4 repelling beads joined by 3 springs into a star with arms of 1, 1 and 1 springs

Classical beads a to d move in three dimensions. Each of the springs ab, bc, bd has the energy r²/2, and each of the 6 pairs of beads adds 1/r, r being their distance. Springs can cross. Enclose the lowest energy E₀.

Bounds are rounded outwards (lower ones down, upper ones up), the best c down, and energies in other dimensions up. Gaps come from the printed bounds.

For any w > 0, 1/r ≥ m(w) − wr²/2 with m = (3/2)w^(1/3), and equality at w = 1/r³. Giving each pair a weight w leaves Σ m(w) plus a quadratic form in the positions, with the matrix Ω = L − L(w), where L is the springs' graph Laplacian and L(w) that of the weights. So Ω ⪰ 0 proves E₀ ≥ Σ m(w).

Equal weights. The degrees are 1, 3, 1, 1, and det(λ − L) = λ(λ − 1)²(λ − 4). Its lowest nonzero root, 1, must cover the eigenvalue 4w of L(w), so w = 0.25 and E₀ ≥ 5.66.

Paths. There are 3, 3 pairs at graph distances D = 1, 2. Try w = c/D³. By Cauchy–Schwarz a pair's r² is at most D times the sum of r² along a shortest path, so it loads each spring there by c/D², shared equally among such paths. The loads, divided by c, are
ab bc bd: 1 + 2/4 = 1.5
Loads up to 1 keep Ω ⪰ 0, so c ≈ 0.6667. The unrounded c gives m ≈ 1.3104, 0.6552 and E₀ ≥ 5.89. Testing Ω directly allows c = 0.7272, for 6.069.

Free weights. E is convex in the Gram matrix of the beads, so its minimum in 3 dimensions is easy to find, and its unrounded distances give the best w, here rounded down.
pairs | D | r | w | m
ab bc bd | 1 | 1.164 | 0.633 | 1.28793
ac ad cd | 2 | 2.016 | 0.122 | 0.74395
Ω has the diagonal 0.123, 1.101, 0.123, 0.123, and exact elimination finds only the positive pivots 0.123, 0.006, 0.0005. So E₀ ≥ 6.0956. Weights of 14 digits (<0.01 s) give 6.0976797, and with the best of 150 descents in 3D,
6.0976797 ≤ E₀ ≤ 6.0976798.

Relative to the upper bound, the gap is 7.2% with equal weights, 3.4% with paths, 0.47% with the best c and under 0.0001% with free weights. The relaxed optimum spans 2 dimensions (numerically), with Σx² = 2.03, 2.03 along its principal axes. In a ground state the form ½ Σ Ω_ij x_i·x_j of the 14-digit weights can't exceed their gap, 1×10⁻⁷. Past its lowest 3, the eigenvalues of that Ω exceed 1.4, so the squared distances from a plane sum to at most 2×10⁻⁷. In 1D the best found is 7.106.